Three-index inequalities that P, Q and G leave violated

Example 1: phosphirane, in the valence orbitals of 6-31G

Phosphirane (C₂H₅P, SMILES C1CP1, with its heavy atoms numbered from the left). Its nuclei are fixed at these points, in Å:
C1 0.809 −0.014 −0.75
C2 0.809 −0.014 0.75
P −0.873 0.103 0
H4 1.17 0.879 −1.243
H5 1.073 −0.926 −1.266
H6 1.073 −0.926 1.266
H7 1.17 0.879 1.243
H8 −1.101 −1.28 0
We keep 18 electrons in 17 localized RHF/6-31G valence orbitals, freeze 14 core electrons and leave out everything beyond the span of the intrinsic atomic orbitals (built on a minimal ANO-RCC basis). Filled in Hartree–Fock: 1 = σ(C1–C2), 2 = σ(C1–P), 3 = σ(C1–H4), 4 = σ(C1–H5), 5 = σ(C2–P), 6 = σ(C2–H6), 7 = σ(C2–H7), 8 = sp(P), 9 = σ(P–H8). Empty: 10 = σ*(C1–C2), 11 = σ*(C1–P), 12 = σ*(C1–H4), 13 = σ*(C1–H5), 14 = σ*(C2–P), 15 = σ*(C2–H6), 16 = σ*(C2–H7), 17 = σ*(P–H8).

H is the Hamiltonian in these orbitals, defined by its integrals rounded to doubles, and E₀ is its lowest singlet energy, in this finite basis and not the continuum. Energies are in millihartree, measured from the Hartree–Fock energy, rounded to −419.24596 hartree. Hartree–Fock means the solution that our iterations reach, which need not be the lowest. Bounds are proved, rounding errors included, and other numbers are only computed. The bounds are rounded outwards, and the windows between them come from the printed numbers. A solve can stop short of its optimum, usually by under 0.1 millihartree, so two solves of the same program can differ slightly.

A lower bound L comes from a semidefinite program that writes H − L as a sum of squares, plus terms that vanish at this electron number and spin. The P, Q and G conditions supply the squares O†O in which O is a sum of terms a_p a_q (P), of terms a†_p a†_q (Q), or of terms a†_p a_q and a constant (G). The T2′ condition supplies (C + u)†(C + u) + (C + v)(C + v)†, whose three-body parts cancel. Here C is a sum of cubic terms a†_p a_q a_r, and u and v are sums of single annihilators. The T1 condition supplies C†C + CC† with C a sum of terms a_p a_q a_r. For a singlet, T1 and T2′ each split by the spin of C, into a doublet and a quartet part. The quartet part of T2′ has no u or v, so it is plain T2. The dual program minimizes the energy over one- and two-electron density matrices that give the vanishing terms a zero mean and no allowed square a negative one. No real state need have these relaxed density matrices. A square's mean is a quadratic form in its coefficients, so each condition says that this form's matrix has no negative eigenvalue. To write it, we normal-order the terms with respect to Hartree–Fock, and count distinct products of spin-orbital operators as orthonormal.

An upper bound comes from a trial state, for which we try two or more choices of orbitals and starting point, suggested by a rough solve with the whole T2′ doublet, and keep the most promising. Apart from the bound, we compute the state's second-order perturbation correction, from a random sample of its terms if there are too many to sum.

A selected-CI trial state of about 500,000 determinants in localized orbitals gives E₀ ≤ −179.7, and second-order perturbation theory would lower its energy by 0.21. P, Q and G give E₀ ≥ −241.7, so the window between the bounds is 62.0 wide.

We show by hand that no state has the relaxed density matrices of P, Q and G. Any C that is cubic in creators and annihilators has {C†, C} = C†C + CC† ≥ 0, and this anticommutator is at most a two-electron operator. To find short C that violate it, we take the terms that weigh most in the lowest eigenvectors of the T1 and T2 matrices, up to 900 for each spin and symmetry, and run a beam search over sums of up to four of them. Here are a few, picked for both violation and variety, with their coefficients rounded to integers. Spin orbitals are written as an orbital's number and a spin, n is a†a, and means are in thousandths. Everything is real, so ⟨{B†, A}⟩ = ⟨{A†, B}⟩.

Inequality 1 is of type T1, on 8 = sp(P), 9 = σ(P–H8) and 17 = σ*(P–H8).
Let C = a17↑ a9↑ a8↑.
{C†, C} = 1 − n8↑ − n9↑ − n17↑ + n8↑ n9↑ + n8↑ n17↑ + n9↑ n17↑
operator | trial state | relaxed
n8↑ | 992.75 | 985.95
n9↑ | 986.79 | 983.94
n17↑ | 15.42 | 18.85
n8↑ n9↑ | 979.64 | 973.42
n8↑ n17↑ | 13.01 | 11.95
n9↑ n17↑ | 3.22 | 3.14
At the relaxed density matrices:
⟨{C†, C}⟩ = 1000 − 985.95 − 983.94 − 18.85 + 973.42 + 11.95 + 3.14 = −0.23
That is negative, where the trial state gives 0.91. Imposing T1 on this triple of orbitals, with every choice of spins, raises the lower bound by less than 0.01.

Inequality 2 is of type T2, on 5 = σ(C2–P), 6 = σ(C2–H6), 14 = σ*(C2–P) and 15 = σ*(C2–H6).
Let A = a†6↓ a15↑ a6↑ and B = a†5↓ a14↑ a6↑.
{A†, A} = n6↓ + n6↑ n15↑ − n6↑ n6↓ − n6↓ n15↑
{B†, B} = n5↓ + n6↑ n14↑ − n5↓ n6↑ − n5↓ n14↑
{A†, B} = −a†15↑ a†5↓ a6↓ a14↑
operator | trial state | relaxed
n6↓ | 988.82 | 984.69
n6↑ n15↑ | 1.39 | 0.85
n6↑ n6↓ | 985.83 | 983.70
n6↓ n15↑ | 2.41 | 1.57
a†15↑ a†5↓ a6↓ a14↑ | −3.06 | −4.17
n5↓ | 980.76 | 974.73
n6↑ n14↑ | 21.08 | 22.66
n5↓ n6↑ | 970.68 | 966.20
n5↓ n14↑ | 8.91 | 12.06
At the relaxed density matrices:
⟨{A†, A}⟩ = 984.69 + 0.85 − 983.70 − 1.57 = 0.27
⟨{B†, B}⟩ = 974.73 + 22.66 − 966.20 − 12.06 = 19.13
⟨{A†, B}⟩ = 4.17
Take C = 4A − B. Then ⟨{C†, C}⟩ = 16·0.27 + 19.13 − 8·4.17 = −9.91.
That is negative, where the trial state gives 29.29. Imposing T2′ on these triples of orbitals, with every choice of spins and any u and v, raises the lower bound by 0.04.

Inequality 3 is of type T1, on 6 = σ(C2–H6), 7 = σ(C2–H7), 15 = σ*(C2–H6) and 16 = σ*(C2–H7).
Let A = a16↑ a15↑ a7↑ and B = a16↑ a15↑ a6↑.
{A†, A} = 1 − n7↑ − n15↑ − n16↑ + n7↑ n15↑ + n7↑ n16↑ + n15↑ n16↑
{B†, B} = 1 − n6↑ − n15↑ − n16↑ + n6↑ n15↑ + n6↑ n16↑ + n15↑ n16↑
{A†, B} = −a†7↑ a6↑ + n15↑ a†7↑ a6↑ + n16↑ a†7↑ a6↑
operator | trial state | relaxed
n7↑ | 988.74 | 984.61
n15↑ | 10.92 | 15.61
n16↑ | 10.98 | 15.54
n7↑ n15↑ | 10.34 | 9.04
n7↑ n16↑ | 1.38 | 0.72
n15↑ n16↑ | 0.17 | 6.49
a†7↑ a6↑ | 0.83 | 0.25
n15↑ a†7↑ a6↑ | 0.61 | 0.68
n16↑ a†7↑ a6↑ | 0.62 | 0.74
n6↑ | 988.82 | 984.69
n6↑ n15↑ | 1.39 | 0.85
n6↑ n16↑ | 10.40 | 9.03
At the relaxed density matrices:
⟨{A†, A}⟩ = 1000 − 984.61 − 15.61 − 15.54 + 9.04 + 0.72 + 6.49 = 0.49
⟨{B†, B}⟩ = 1000 − 984.69 − 15.61 − 15.54 + 0.85 + 9.03 + 6.49 = 0.53
⟨{A†, B}⟩ = −0.25 + 0.68 + 0.74 = 1.17
Take C = A − B. Then ⟨{C†, C}⟩ = 0.49 + 0.53 − 2·1.17 = −1.32.
That is negative, where the trial state gives 1.69. Imposing T1 on these triples of orbitals, with every choice of spins, raises the lower bound by 0.03.

Inequality 4 is of type T1, on 1 = σ(C1–C2), 6 = σ(C2–H6), 7 = σ(C2–H7), 14 = σ*(C2–P), 15 = σ*(C2–H6) and 16 = σ*(C2–H7).
Let A = a16↑ a7↑ a1↓, B = a15↑ a6↑ a1↓ and D = a16↑ a15↑ a14↓.
{A†, A} = 1 − n7↑ − n16↑ − n1↓ + n7↑ n16↑ + n1↓ n7↑ + n1↓ n16↑
{B†, B} = 1 − n6↑ − n15↑ − n1↓ + n6↑ n15↑ + n1↓ n6↑ + n1↓ n15↑
{D†, D} = 1 − n15↑ − n16↑ − n14↓ + n15↑ n16↑ + n14↓ n15↑ + n14↓ n16↑
{A†, B} = a†7↑ a†16↑ a15↑ a6↑
{A†, D} = a†7↑ a†1↓ a14↓ a15↑
{B†, D} = −a†6↑ a†1↓ a14↓ a16↑
operator | trial state | relaxed
n7↑ | 988.74 | 984.61
n16↑ | 10.98 | 15.54
n1↓ | 985.80 | 980.59
n7↑ n16↑ | 1.38 | 0.72
n1↓ n7↑ | 975.34 | 972.38
n1↓ n16↑ | 10.31 | 8.16
a†7↑ a†16↑ a15↑ a6↑ | −0.24 | −0.16
a†7↑ a†1↓ a14↓ a15↑ | 4.81 | 27.91
n6↑ | 988.82 | 984.69
n15↑ | 10.92 | 15.61
n6↑ n15↑ | 1.39 | 0.85
n1↓ n6↑ | 975.40 | 972.45
n1↓ n15↑ | 10.26 | 8.24
a†6↑ a†1↓ a14↓ a16↑ | 4.76 | 27.29
n14↓ | 22.05 | 30.22
n15↑ n16↑ | 0.17 | 6.49
n14↓ n15↑ | 1.15 | 8.43
n14↓ n16↑ | 1.16 | 8.22
At the relaxed density matrices:
⟨{A†, A}⟩ = 1000 − 984.61 − 15.54 − 980.59 + 0.72 + 972.38 + 8.16 = 0.52
⟨{B†, B}⟩ = 1000 − 984.69 − 15.61 − 980.59 + 0.85 + 972.45 + 8.24 = 0.65
⟨{D†, D}⟩ = 1000 − 15.61 − 15.54 − 30.22 + 6.49 + 8.43 + 8.22 = 961.77
⟨{A†, B}⟩ = −0.16
⟨{A†, D}⟩ = 27.91
⟨{B†, D}⟩ = −27.29
Take C = 15A − 13B − D. Then ⟨{C†, C}⟩ = 225·0.52 + 169·0.65 + 961.77 + 390·0.16 − 30·27.91 − 26·27.29 = −295.82.
That is negative, where the trial state gives 1379.01. Imposing T1 on these triples of orbitals, with every choice of spins, raises the lower bound by 0.18.

Inequality 5 is of type T2, on 1 = σ(C1–C2), 5 = σ(C2–P), 6 = σ(C2–H6), 7 = σ(C2–H7), 14 = σ*(C2–P) and 15 = σ*(C2–H6).
Let A = a†6↓ a5↓ a6↑, B = a†6↓ a7↓ a1↑, D = a†15↓ a14↓ a6↑ and F = a†15↑ a14↑ a6↑.
{A†, A} = n6↓ + n5↓ n6↑ − n6↑ n6↓ − n5↓ n6↓
{B†, B} = n6↓ − n1↑ n6↓ + n1↑ n7↓ − n6↓ n7↓
{D†, D} = n15↓ + n6↑ n14↓ − n6↑ n15↓ − n14↓ n15↓
{F†, F} = n15↑ + n6↑ n14↑ − n6↑ n15↑ − n14↑ n15↑
{A†, B} = a†6↑ a†5↓ a7↓ a1↑
{A†, D} = a†5↓ a†15↓ a14↓ a6↓
{A†, F} = a†15↑ a†5↓ a6↓ a14↑
{B†, D} = 0
{B†, F} = 0
{D†, F} = a†15↑ a†14↓ a15↓ a14↑
operator | trial state | relaxed
n6↓ | 988.82 | 984.69
n5↓ n6↑ | 970.68 | 966.20
n6↑ n6↓ | 985.83 | 983.70
n5↓ n6↓ | 969.94 | 965.63
a†6↑ a†5↓ a7↓ a1↑ | −0.33 | −2.29
a†5↓ a†15↓ a14↓ a6↓ | −5.64 | −6.83
a†15↑ a†5↓ a6↓ a14↑ | −3.06 | −4.17
n1↑ n6↓ | 975.40 | 972.45
n1↑ n7↓ | 975.34 | 972.38
n6↓ n7↓ | 977.77 | 975.78
n15↓ | 10.92 | 15.61
n6↑ n14↓ | 20.99 | 22.03
n6↑ n15↓ | 2.41 | 1.57
n14↓ n15↓ | 0.38 | 7.44
a†15↑ a†14↓ a15↓ a14↑ | 0.77 | 0.99
n15↑ | 10.92 | 15.61
n6↑ n14↑ | 21.08 | 22.66
n6↑ n15↑ | 1.39 | 0.85
n14↑ n15↑ | 0.38 | 7.44
At the relaxed density matrices:
⟨{A†, A}⟩ = 984.69 + 966.20 − 983.70 − 965.63 = 1.56
⟨{B†, B}⟩ = 984.69 − 972.45 + 972.38 − 975.78 = 8.84
⟨{D†, D}⟩ = 15.61 + 22.03 − 1.57 − 7.44 = 28.63
⟨{F†, F}⟩ = 15.61 + 22.66 − 0.85 − 7.44 = 29.98
⟨{A†, B}⟩ = −2.29
⟨{A†, D}⟩ = −6.83
⟨{A†, F}⟩ = −4.17
⟨{D†, F}⟩ = 0.99
Take C = 8A + 2B + 2D + F. Then ⟨{C†, C}⟩ = 64·1.56 + 4·8.84 + 4·28.63 + 29.98 − 32·2.29 − 32·6.83 − 16·4.17 + 4·0.99 = −74.90.
That is negative, where the trial state gives 192.47. Imposing T2′ on these triples of orbitals, with every choice of spins and any u and v, raises the lower bound by 0.05.

Now we try longer operators. For each condition below we find the lowest eigenvector of its whole matrix at the relaxed density matrices of P, Q and G. We rank its cubic terms by their squared coefficient times their diagonal element's height above that eigenvalue. We take the highest, with every choice of spins on the same orbitals, and impose the condition on those alone, with any u and v for T2′. The eigenvalues are those of that smaller matrix, in thousandths. A negative eigenvalue is a violation, and any above −0.05 is shown as 0.

T1 doublet:
cubic terms | lowest eigenvalue | fifth | E₀ ≥ | gain
12 | 0 | 0 | −241.7 | 0.0
44 | −4.0 | −0.8 | −241.2 | 0.5
156 | −9.9 | −6.1 | −236.6 | 5.1
466 | −11.9 | −8.8 | −230.0 | 11.7
1632 (all) | −12.7 | −12.0 | −209.1 | 32.6

T2 quartet:
cubic terms | lowest eigenvalue | fifth | E₀ ≥ | gain
10 | −0.5 | 0 | −241.7 | 0.0
30 | −3.6 | −0.6 | −241.3 | 0.4
100 | −6.5 | −2.8 | −239.2 | 2.5
300 | −9.3 | −6.6 | −234.1 | 7.6
1000 | −11.0 | −8.7 | −223.9 | 17.8
2312 (all) | −11.3 | −11.1 | −209.6 | 32.1

T2′ doublet:
cubic terms | lowest eigenvalue | fifth | E₀ ≥ | gain
19 | −6.3 | 0 | −240.5 | 1.2
50 | −16.0 | −0.8 | −239.0 | 2.7
156 | −25.3 | −5.1 | −233.3 | 8.4
442 | −31.8 | −11.7 | −222.7 | 19.0
1500 | −36.0 | −21.2 | −205.9 | 35.8
4913 (all) | −37.8 | −33.7 | −181.4 | 60.3

Example 2: phosphirane with its C1–C2 bond stretched to 1.70 Å, in the valence orbitals of 6-31G

The definitions and methods carry over from above, with every symbol now referring to this example.

Phosphirane (C₂H₅P, SMILES C1CP1, with its heavy atoms numbered from the left), with its C1–C2 bond stretched from 1.50 to 1.70 Å. Its nuclei are fixed at these points, in Å:
C1 0.774 −0.013 −0.85
C2 0.774 −0.013 0.85
P −0.845 0.103 0
H4 1.169 0.888 −1.288
H5 1.075 −0.939 −1.307
H6 1.075 −0.939 1.307
H7 1.169 0.888 1.288
H8 −1.101 −1.277 0
We keep 18 electrons in 17 localized RHF/6-31G valence orbitals, freeze 14 core electrons and leave out everything beyond the span of the intrinsic atomic orbitals (built on a minimal ANO-RCC basis). Filled in Hartree–Fock: 1 = σ(C1–C2), 2 = σ(C1–P), 3 = σ(C1–H4), 4 = σ(C1–H5), 5 = σ(C2–P), 6 = σ(C2–H6), 7 = σ(C2–H7), 8 = sp(P), 9 = σ(P–H8). Empty: 10 = σ*(C1–C2), 11 = σ*(C1–P), 12 = σ*(C1–H4), 13 = σ*(C1–H5), 14 = σ*(C2–P), 15 = σ*(C2–H6), 16 = σ*(C2–H7), 17 = σ*(P–H8).

Energies are in millihartree, measured from the Hartree–Fock energy, rounded to −419.22949 hartree.

A selected-CI trial state of about 1.7 million determinants in localized orbitals gives E₀ ≤ −184.0, and second-order perturbation theory would lower its energy by 0.07. P, Q and G give E₀ ≥ −245.2, so the window between the bounds is 61.2 wide.

Inequality 1 is of type T1, on 8 = sp(P), 9 = σ(P–H8) and 17 = σ*(P–H8).
Let C = a17↑ a9↑ a8↑.
{C†, C} = 1 − n8↑ − n9↑ − n17↑ + n8↑ n9↑ + n8↑ n17↑ + n9↑ n17↑
operator | trial state | relaxed
n8↑ | 992.46 | 985.01
n9↑ | 986.70 | 983.71
n17↑ | 15.45 | 19.00
n8↑ n9↑ | 979.27 | 972.62
n8↑ n17↑ | 13.09 | 11.68
n9↑ n17↑ | 3.23 | 3.11
At the relaxed density matrices:
⟨{C†, C}⟩ = 1000 − 985.01 − 983.71 − 19.00 + 972.62 + 11.68 + 3.11 = −0.31
That is negative, where the trial state gives 0.98. Imposing T1 on this triple of orbitals, with every choice of spins, raises the lower bound by less than 0.01.

Inequality 2 is of type T2, on 1 = σ(C1–C2), 4 = σ(C1–H5), 10 = σ*(C1–C2) and 13 = σ*(C1–H5).
Let A = a†4↓ a13↑ a4↑ and B = a†1↓ a10↑ a4↑.
{A†, A} = n4↓ + n4↑ n13↑ − n4↑ n4↓ − n4↓ n13↑
{B†, B} = n1↓ + n4↑ n10↑ − n1↓ n4↑ − n1↓ n10↑
{A†, B} = −a†13↑ a†1↓ a4↓ a10↑
operator | trial state | relaxed
n4↓ | 988.93 | 984.70
n4↑ n13↑ | 1.42 | 0.87
n4↑ n4↓ | 985.91 | 983.83
n4↓ n13↑ | 2.42 | 1.50
a†13↑ a†1↓ a4↓ a10↑ | −3.20 | −4.73
n1↓ | 977.19 | 971.41
n4↑ n10↑ | 22.99 | 21.92
n1↓ n4↑ | 967.15 | 963.13
n1↓ n10↑ | 9.18 | 9.78
At the relaxed density matrices:
⟨{A†, A}⟩ = 984.70 + 0.87 − 983.83 − 1.50 = 0.24
⟨{B†, B}⟩ = 971.41 + 21.92 − 963.13 − 9.78 = 20.42
⟨{A†, B}⟩ = 4.73
Take C = 4A − B. Then ⟨{C†, C}⟩ = 16·0.24 + 20.42 − 8·4.73 = −13.58.
That is negative, where the trial state gives 30.57. Imposing T2′ on these triples of orbitals, with every choice of spins and any u and v, raises the lower bound by 0.06.

Inequality 3 is of type T2, on 1 = σ(C1–C2), 4 = σ(C1–H5), 10 = σ*(C1–C2) and 13 = σ*(C1–H5).
Let A = a†4↓ a1↓ a4↑ and B = a†13↓ a10↓ a4↑.
{A†, A} = n4↓ + n1↓ n4↑ − n4↑ n4↓ − n1↓ n4↓
{B†, B} = n13↓ + n4↑ n10↓ − n4↑ n13↓ − n10↓ n13↓
{A†, B} = a†1↓ a†13↓ a10↓ a4↓
operator | trial state | relaxed
n4↓ | 988.93 | 984.70
n1↓ n4↑ | 967.15 | 963.13
n4↑ n4↓ | 985.91 | 983.83
n1↓ n4↓ | 966.47 | 962.88
a†1↓ a†13↓ a10↓ a4↓ | −5.27 | −6.67
n13↓ | 10.80 | 15.60
n4↑ n10↓ | 22.99 | 21.55
n4↑ n13↓ | 2.42 | 1.50
n10↓ n13↓ | 0.35 | 7.65
At the relaxed density matrices:
⟨{A†, A}⟩ = 984.70 + 963.13 − 983.83 − 962.88 = 1.12
⟨{B†, B}⟩ = 15.60 + 21.55 − 1.50 − 7.65 = 28.00
⟨{A†, B}⟩ = −6.67
Take C = 4A + B. Then ⟨{C†, C}⟩ = 16·1.12 + 28.00 − 8·6.67 = −7.44.
That is negative, where the trial state gives 48.06. Imposing T2′ on these triples of orbitals, with every choice of spins and any u and v, raises the lower bound by 0.05.

Inequality 4 is of type T1, on 6 = σ(C2–H6), 7 = σ(C2–H7), 15 = σ*(C2–H6) and 16 = σ*(C2–H7).
Let A = a16↑ a15↑ a7↑ and B = a16↑ a15↑ a6↑.
{A†, A} = 1 − n7↑ − n15↑ − n16↑ + n7↑ n15↑ + n7↑ n16↑ + n15↑ n16↑
{B†, B} = 1 − n6↑ − n15↑ − n16↑ + n6↑ n15↑ + n6↑ n16↑ + n15↑ n16↑
{A†, B} = −a†7↑ a6↑ + n15↑ a†7↑ a6↑ + n16↑ a†7↑ a6↑
operator | trial state | relaxed
n7↑ | 988.86 | 984.64
n15↑ | 10.80 | 15.60
n16↑ | 10.84 | 15.47
n7↑ n15↑ | 10.21 | 8.81
n7↑ n16↑ | 1.40 | 0.71
n15↑ n16↑ | 0.18 | 6.70
a†7↑ a6↑ | 0.79 | 0.11
n15↑ a†7↑ a6↑ | 0.62 | 0.71
n16↑ a†7↑ a6↑ | 0.63 | 0.75
n6↑ | 988.93 | 984.70
n6↑ n15↑ | 1.42 | 0.87
n6↑ n16↑ | 10.25 | 8.73
At the relaxed density matrices:
⟨{A†, A}⟩ = 1000 − 984.64 − 15.60 − 15.47 + 8.81 + 0.71 + 6.70 = 0.51
⟨{B†, B}⟩ = 1000 − 984.70 − 15.60 − 15.47 + 0.87 + 8.73 + 6.70 = 0.53
⟨{A†, B}⟩ = −0.11 + 0.71 + 0.75 = 1.35
Take C = A − B. Then ⟨{C†, C}⟩ = 0.51 + 0.53 − 2·1.35 = −1.66.
That is negative, where the trial state gives 1.65. Imposing T1 on these triples of orbitals, with every choice of spins, raises the lower bound by 0.04.

Inequality 5 is of type T1, on 5 = σ(C2–P), 6 = σ(C2–H6), 7 = σ(C2–H7), 10 = σ*(C1–C2), 15 = σ*(C2–H6) and 16 = σ*(C2–H7).
Let A = a15↑ a6↑ a5↓, B = a16↑ a7↑ a5↓ and D = a16↑ a15↑ a10↓.
{A†, A} = 1 − n6↑ − n15↑ − n5↓ + n6↑ n15↑ + n5↓ n6↑ + n5↓ n15↑
{B†, B} = 1 − n7↑ − n16↑ − n5↓ + n7↑ n16↑ + n5↓ n7↑ + n5↓ n16↑
{D†, D} = 1 − n15↑ − n16↑ − n10↓ + n15↑ n16↑ + n10↓ n15↑ + n10↓ n16↑
{A†, B} = a†6↑ a†15↑ a16↑ a7↑
{A†, D} = −a†6↑ a†5↓ a10↓ a16↑
{B†, D} = a†7↑ a†5↓ a10↓ a15↑
operator | trial state | relaxed
n6↑ | 988.93 | 984.70
n15↑ | 10.80 | 15.60
n5↓ | 981.54 | 975.58
n6↑ n15↑ | 1.42 | 0.87
n5↓ n6↑ | 971.52 | 967.25
n5↓ n15↑ | 9.89 | 8.26
a†6↑ a†15↑ a16↑ a7↑ | −0.23 | −0.13
a†6↑ a†5↓ a10↓ a16↑ | −5.30 | −28.92
n7↑ | 988.86 | 984.64
n16↑ | 10.84 | 15.47
n7↑ n16↑ | 1.40 | 0.71
n5↓ n7↑ | 971.50 | 967.39
n5↓ n16↑ | 9.92 | 8.19
a†7↑ a†5↓ a10↓ a15↑ | −5.29 | −28.01
n10↓ | 23.97 | 29.79
n15↑ n16↑ | 0.18 | 6.70
n10↓ n15↑ | 1.05 | 8.41
n10↓ n16↑ | 1.05 | 8.41
At the relaxed density matrices:
⟨{A†, A}⟩ = 1000 − 984.70 − 15.60 − 975.58 + 0.87 + 967.25 + 8.26 = 0.50
⟨{B†, B}⟩ = 1000 − 984.64 − 15.47 − 975.58 + 0.71 + 967.39 + 8.19 = 0.60
⟨{D†, D}⟩ = 1000 − 15.60 − 15.47 − 29.79 + 6.70 + 8.41 + 8.41 = 962.66
⟨{A†, B}⟩ = −0.13
⟨{A†, D}⟩ = 28.92
⟨{B†, D}⟩ = −28.01
Take C = 15A − 13B − D. Then ⟨{C†, C}⟩ = 225·0.50 + 169·0.60 + 962.66 + 390·0.13 − 30·28.92 − 26·28.01 = −368.60.
That is negative, where the trial state gives 1367.85. Imposing T1 on these triples of orbitals, with every choice of spins, raises the lower bound by 0.19.

Inequality 6 is of type T1, on 1 = σ(C1–C2), 7 = σ(C2–H7), 10 = σ*(C1–C2), 14 = σ*(C2–P), 15 = σ*(C2–H6) and 16 = σ*(C2–H7).
Let A = a16↑ a7↑ a1↓, B = a16↑ a1↑ a7↓, D = a10↑ a7↑ a7↓ and F = a16↑ a14↑ a15↓.
{A†, A} = 1 − n7↑ − n16↑ − n1↓ + n7↑ n16↑ + n1↓ n7↑ + n1↓ n16↑
{B†, B} = 1 − n1↑ − n16↑ − n7↓ + n1↑ n16↑ + n1↑ n7↓ + n7↓ n16↑
{D†, D} = 1 − n7↑ − n10↑ − n7↓ + n7↑ n10↑ + n7↑ n7↓ + n7↓ n10↑
{F†, F} = 1 − n14↑ − n16↑ − n15↓ + n14↑ n16↑ + n14↑ n15↓ + n15↓ n16↑
{A†, B} = a†7↑ a†1↓ a7↓ a1↑
{A†, D} = a†16↑ a†1↓ a7↓ a10↑
{A†, F} = a†7↑ a†1↓ a15↓ a14↑
{B†, D} = a†1↑ a†16↑ a10↑ a7↑
{B†, F} = a†1↑ a†7↓ a15↓ a14↑
{D†, F} = 0
operator | trial state | relaxed
n7↑ | 988.86 | 984.64
n16↑ | 10.84 | 15.47
n1↓ | 977.19 | 971.41
n7↑ n16↑ | 1.40 | 0.71
n1↓ n7↑ | 967.10 | 963.08
n1↓ n16↑ | 9.99 | 8.29
a†7↑ a†1↓ a7↓ a1↑ | 0.69 | 0.38
a†16↑ a†1↓ a7↓ a10↑ | 3.22 | 4.74
a†7↑ a†1↓ a15↓ a14↑ | 4.58 | 26.89
n1↑ | 977.19 | 971.41
n7↓ | 988.86 | 984.64
n1↑ n16↑ | 10.12 | 8.59
n1↑ n7↓ | 967.10 | 963.08
n7↓ n16↑ | 2.39 | 1.35
a†1↑ a†16↑ a10↑ a7↑ | 5.34 | 6.76
a†1↑ a†7↓ a15↓ a14↑ | 4.32 | 25.88
n10↑ | 23.97 | 29.79
n7↑ n10↑ | 22.99 | 22.02
n7↑ n7↓ | 985.82 | 983.66
n7↓ n10↑ | 22.98 | 21.55
n14↑ | 21.15 | 29.55
n15↓ | 10.80 | 15.60
n14↑ n16↑ | 0.38 | 7.10
n14↑ n15↓ | 1.09 | 8.39
n15↓ n16↑ | 0.63 | 6.93
At the relaxed density matrices:
⟨{A†, A}⟩ = 1000 − 984.64 − 15.47 − 971.41 + 0.71 + 963.08 + 8.29 = 0.56
⟨{B†, B}⟩ = 1000 − 971.41 − 15.47 − 984.64 + 8.59 + 963.08 + 1.35 = 1.50
⟨{D†, D}⟩ = 1000 − 984.64 − 29.79 − 984.64 + 22.02 + 983.66 + 21.55 = 28.16
⟨{F†, F}⟩ = 1000 − 29.55 − 15.47 − 15.60 + 7.10 + 8.39 + 6.93 = 961.80
⟨{A†, B}⟩ = 0.38
⟨{A†, D}⟩ = 4.74
⟨{A†, F}⟩ = 26.89
⟨{B†, D}⟩ = 6.76
⟨{B†, F}⟩ = 25.88
Take C = 15A + 14B − 5D − F. Then ⟨{C†, C}⟩ = 225·0.56 + 196·1.50 + 25·28.16 + 961.80 + 420·0.38 − 150·4.74 − 30·26.89 − 140·6.76 − 28·25.88 = −943.34.
That is negative, where the trial state gives 1405.77. Imposing T1 on these triples of orbitals, with every choice of spins, raises the lower bound by 0.13.

Now we try longer operators.

T1 doublet:
cubic terms | lowest eigenvalue | fifth | E₀ ≥ | gain
12 | 0 | 0 | −245.2 | 0.0
43 | −3.5 | −0.9 | −244.7 | 0.5
159 | −9.0 | −6.0 | −240.3 | 4.9
434 | −11.4 | −8.2 | −233.9 | 11.3
1632 (all) | −12.7 | −12.2 | −212.9 | 32.3

T1 quartet:
cubic terms | lowest eigenvalue | fifth | E₀ ≥ | gain
10 | −2.8 | 0 | −245.1 | 0.1
30 | −5.7 | 0 | −244.4 | 0.8
100 | −6.9 | −1.0 | −244.1 | 1.1
300 | −7.5 | −2.3 | −242.6 | 2.6
680 (all) | −7.6 | −4.9 | −235.0 | 10.2

T2′ doublet:
cubic terms | lowest eigenvalue | fifth | E₀ ≥ | gain
19 | −5.7 | 0 | −244.6 | 0.6
51 | −16.5 | −0.9 | −243.5 | 1.7
156 | −25.6 | −4.7 | −238.1 | 7.1
456 | −32.3 | −12.2 | −228.3 | 16.9
1436 | −37.0 | −21.3 | −211.2 | 34.0
4913 (all) | −39.3 | −34.3 | −185.6 | 59.6

Example 3: phosphaethene with its H3–C–P–H5 dihedral at 85°, in 6-31G

The definitions and methods carry over from above, with every symbol now referring to this example.

Phosphaethene (CH₃P, SMILES C=P), turned about its C–P bond so that the dihedral H3–C–P–H5 is 85° (from 0°). Its nuclei are fixed at these points, in Å:
C −0.03 0.037 1.069
P −0.046 −0.085 −0.589
H3 −0.627 0.731 1.636
H4 0.614 −0.609 1.645
H5 0.887 0.932 −0.864
We keep 12 electrons in 22 localized RHF/6-31G orbitals, and freeze 12 core electrons. Filled in Hartree–Fock: 1 = σ(C–P), 2 = π(C–P), 3 = σ(C–H3), 4 = σ(C–H4), 5 = sp(P), 6 = σ(P–H5). Empty: 7 = σ*(C–P), 8 = π*(C–P), 9 = σ*(C–H3), 10 = σ*(C–H4), 11 = σ*(P–H5). Outer (empty, and beyond the valence shells): 12–15 = s, px, py, pz on C; 16–19 = s, px, py, pz on P; 20 = s on H3; 21 = s on H4; 22 = s on H5.

Energies are in millihartree, measured from the Hartree–Fock energy, rounded to −380.11676 hartree.

A selected-CI trial state of about 1 million determinants in natural orbitals gives E₀ ≤ −216.8, and second-order perturbation theory would lower its energy by 1.5. P, Q and G give E₀ ≥ −282.2, so the window between the bounds is 65.4 wide.

Inequality 1 is of type T1, on 2 = π(C–P), 6 = σ(P–H5), 8 = π*(C–P) and 11 = σ*(P–H5).
Let A = a11↑ a8↑ a6↑ and B = a11↑ a8↑ a2↑.
{A†, A} = 1 − n6↑ − n8↑ − n11↑ + n6↑ n8↑ + n6↑ n11↑ + n8↑ n11↑
{B†, B} = 1 − n2↑ − n8↑ − n11↑ + n2↑ n8↑ + n2↑ n11↑ + n8↑ n11↑
{A†, B} = −a†6↑ a2↑ + n8↑ a†6↑ a2↑ + n11↑ a†6↑ a2↑
operator | trial state | relaxed
n6↑ | 975.6 | 967.8
n8↑ | 345.0 | 355.6
n11↑ | 38.4 | 48.8
n6↑ n8↑ | 332.9 | 337.4
n6↑ n11↑ | 24.7 | 26.4
n8↑ n11↑ | 5.0 | 8.5
a†6↑ a2↑ | 32.5 | 40.7
n8↑ a†6↑ a2↑ | 25.0 | 27.5
n11↑ a†6↑ a2↑ | 5.4 | 6.4
n2↑ | 714.6 | 711.3
n2↑ n8↑ | 93.8 | 108.9
n2↑ n11↑ | 18.4 | 23.0
At the relaxed density matrices:
⟨{A†, A}⟩ = 1000 − 967.8 − 355.6 − 48.8 + 337.4 + 26.4 + 8.5 = 0.1
⟨{B†, B}⟩ = 1000 − 711.3 − 355.6 − 48.8 + 108.9 + 23.0 + 8.5 = 24.7
⟨{A†, B}⟩ = −40.7 + 27.5 + 6.4 = −6.8
Take C = 3A + B. Then ⟨{C†, C}⟩ = 9·0.1 + 24.7 − 6·6.8 = −15.2.
That is negative, where the trial state gives 39.0. Imposing T1 on these triples of orbitals, with every choice of spins, raises the lower bound by 0.02.

Inequality 2 is of type T2, on 5 = sp(P), 6 = σ(P–H5), 8 = π*(C–P) and 11 = σ*(P–H5).
Let A = a†11↓ a11↑ a8↑, B = a†8↓ a11↑ a8↑ and D = a†6↓ a11↑ a5↑.
{A†, A} = n11↓ + n8↑ n11↑ − n8↑ n11↓ − n11↑ n11↓
{B†, B} = n8↓ + n8↑ n11↑ − n8↑ n8↓ − n8↓ n11↑
{D†, D} = n6↓ + n5↑ n11↑ − n5↑ n6↓ − n6↓ n11↑
{A†, B} = a†8↓ a11↓ − n8↑ a†8↓ a11↓ − n11↑ a†8↓ a11↓
{A†, D} = −a†8↑ a†6↓ a11↓ a5↑
{B†, D} = −a†8↑ a†6↓ a8↓ a5↑
operator | trial state | relaxed
n11↓ | 38.40 | 48.81
n8↑ n11↑ | 5.02 | 8.53
n8↑ n11↓ | 20.29 | 26.20
n11↑ n11↓ | 14.18 | 22.97
a†8↓ a11↓ | 81.47 | 89.80
n8↑ a†8↓ a11↓ | 54.72 | 55.00
n11↑ a†8↓ a11↓ | 5.92 | 6.45
a†8↑ a†6↓ a11↓ a5↑ | 2.69 | 5.74
n8↓ | 345.04 | 355.64
n8↑ n8↓ | 232.64 | 234.35
n8↓ n11↑ | 20.29 | 26.20
a†8↑ a†6↓ a8↓ a5↑ | −10.81 | −11.55
n6↓ | 975.59 | 967.76
n5↑ n11↑ | 29.67 | 31.36
n5↑ n6↓ | 892.78 | 867.34
n6↓ n11↑ | 24.49 | 25.76
At the relaxed density matrices:
⟨{A†, A}⟩ = 48.81 + 8.53 − 26.20 − 22.97 = 8.17
⟨{B†, B}⟩ = 355.64 + 8.53 − 234.35 − 26.20 = 103.62
⟨{D†, D}⟩ = 967.76 + 31.36 − 867.34 − 25.76 = 106.02
⟨{A†, B}⟩ = 89.80 − 55.00 − 6.45 = 28.35
⟨{A†, D}⟩ = −5.74
⟨{B†, D}⟩ = 11.55
Take C = 10A − 3B + D. Then ⟨{C†, C}⟩ = 100·8.17 + 9·103.62 + 106.02 − 60·28.35 − 20·5.74 − 6·11.55 = −29.50.
That is negative, where the trial state gives 488.70. Imposing T2′ on these triples of orbitals, with every choice of spins and any u and v, raises the lower bound by less than 0.01.

Inequality 3 is of type T1, on 2 = π(C–P), 6 = σ(P–H5), 8 = π*(C–P) and 11 = σ*(P–H5).
Let A = a11↑ a8↑ a6↓, B = a11↑ a6↑ a8↓, D = a8↑ a6↑ a11↓ and F = a11↑ a8↑ a2↓.
{A†, A} = 1 − n8↑ − n11↑ − n6↓ + n8↑ n11↑ + n6↓ n8↑ + n6↓ n11↑
{B†, B} = 1 − n6↑ − n11↑ − n8↓ + n6↑ n11↑ + n6↑ n8↓ + n8↓ n11↑
{D†, D} = 1 − n6↑ − n8↑ − n11↓ + n6↑ n8↑ + n6↑ n11↓ + n8↑ n11↓
{F†, F} = 1 − n8↑ − n11↑ − n2↓ + n8↑ n11↑ + n2↓ n8↑ + n2↓ n11↑
{A†, B} = a†8↑ a†6↓ a8↓ a6↑
{A†, D} = −a†11↑ a†6↓ a11↓ a6↑
{A†, F} = −a†6↓ a2↓ + n8↑ a†6↓ a2↓ + n11↑ a†6↓ a2↓
{B†, D} = a†11↑ a†8↓ a11↓ a8↑
{B†, F} = a†6↑ a†8↓ a2↓ a8↑
{D†, F} = −a†6↑ a†11↓ a2↓ a11↑
operator | trial state | relaxed
n8↑ | 345.04 | 355.64
n11↑ | 38.40 | 48.81
n6↓ | 975.59 | 967.76
n8↑ n11↑ | 5.02 | 8.53
n6↓ n8↑ | 338.58 | 344.22
n6↓ n11↑ | 24.49 | 25.76
a†8↑ a†6↓ a8↓ a6↑ | 5.71 | 6.85
a†11↑ a†6↓ a11↓ a6↑ | −0.20 | −0.66
a†6↓ a2↓ | 32.45 | 40.71
n8↑ a†6↓ a2↓ | 13.07 | 16.78
n11↑ a†6↓ a2↓ | 6.91 | 9.33
n6↑ | 975.59 | 967.76
n8↓ | 345.04 | 355.64
n6↑ n11↑ | 24.69 | 26.43
n6↑ n8↓ | 338.58 | 344.22
n8↓ n11↑ | 20.29 | 26.20
a†11↑ a†8↓ a11↓ a8↑ | 15.27 | 17.66
a†6↑ a†8↓ a2↓ a8↑ | −11.91 | −10.69
n11↓ | 38.40 | 48.81
n6↑ n8↑ | 332.87 | 337.37
n6↑ n11↓ | 24.49 | 25.76
n8↑ n11↓ | 20.29 | 26.20
a†6↑ a†11↓ a2↓ a11↑ | 1.52 | 2.91
n2↓ | 714.57 | 711.27
n2↓ n8↑ | 129.57 | 143.75
n2↓ n11↑ | 21.82 | 26.68
At the relaxed density matrices:
⟨{A†, A}⟩ = 1000 − 355.64 − 48.81 − 967.76 + 8.53 + 344.22 + 25.76 = 6.30
⟨{B†, B}⟩ = 1000 − 967.76 − 48.81 − 355.64 + 26.43 + 344.22 + 26.20 = 24.64
⟨{D†, D}⟩ = 1000 − 967.76 − 355.64 − 48.81 + 337.37 + 25.76 + 26.20 = 17.12
⟨{F†, F}⟩ = 1000 − 355.64 − 48.81 − 711.27 + 8.53 + 143.75 + 26.68 = 63.24
⟨{A†, B}⟩ = 6.85
⟨{A†, D}⟩ = 0.66
⟨{A†, F}⟩ = −40.71 + 16.78 + 9.33 = −14.60
⟨{B†, D}⟩ = 17.66
⟨{B†, F}⟩ = −10.69
⟨{D†, F}⟩ = −2.91
Take C = 6A − 4B + 4D + F. Then ⟨{C†, C}⟩ = 36·6.30 + 16·24.64 + 16·17.12 + 63.24 − 48·6.85 + 48·0.66 − 12·14.60 − 32·17.66 + 8·10.69 − 8·2.91 = −17.00.
That is negative, where the trial state gives 255.32. Imposing T1 on these triples of orbitals, with every choice of spins, raises the lower bound by 0.02.

Now we try longer operators.

T2′ doublet:
cubic terms | lowest eigenvalue | fifth | E₀ ≥ | gain
16 | 0 | 0 | −282.2 | 0.0
46 | −3.5 | 0 | −282.2 | 0.0
155 | −18.6 | 0 | −281.0 | 1.2
463 | −32.2 | −7.3 | −275.7 | 6.5
1436 | −40.9 | −20.1 | −259.6 | 22.6
4102 | −44.0 | −28.2 | −236.5 | 45.7
10648 (all) | −44.5 | −30.5 | −221.0 | 61.2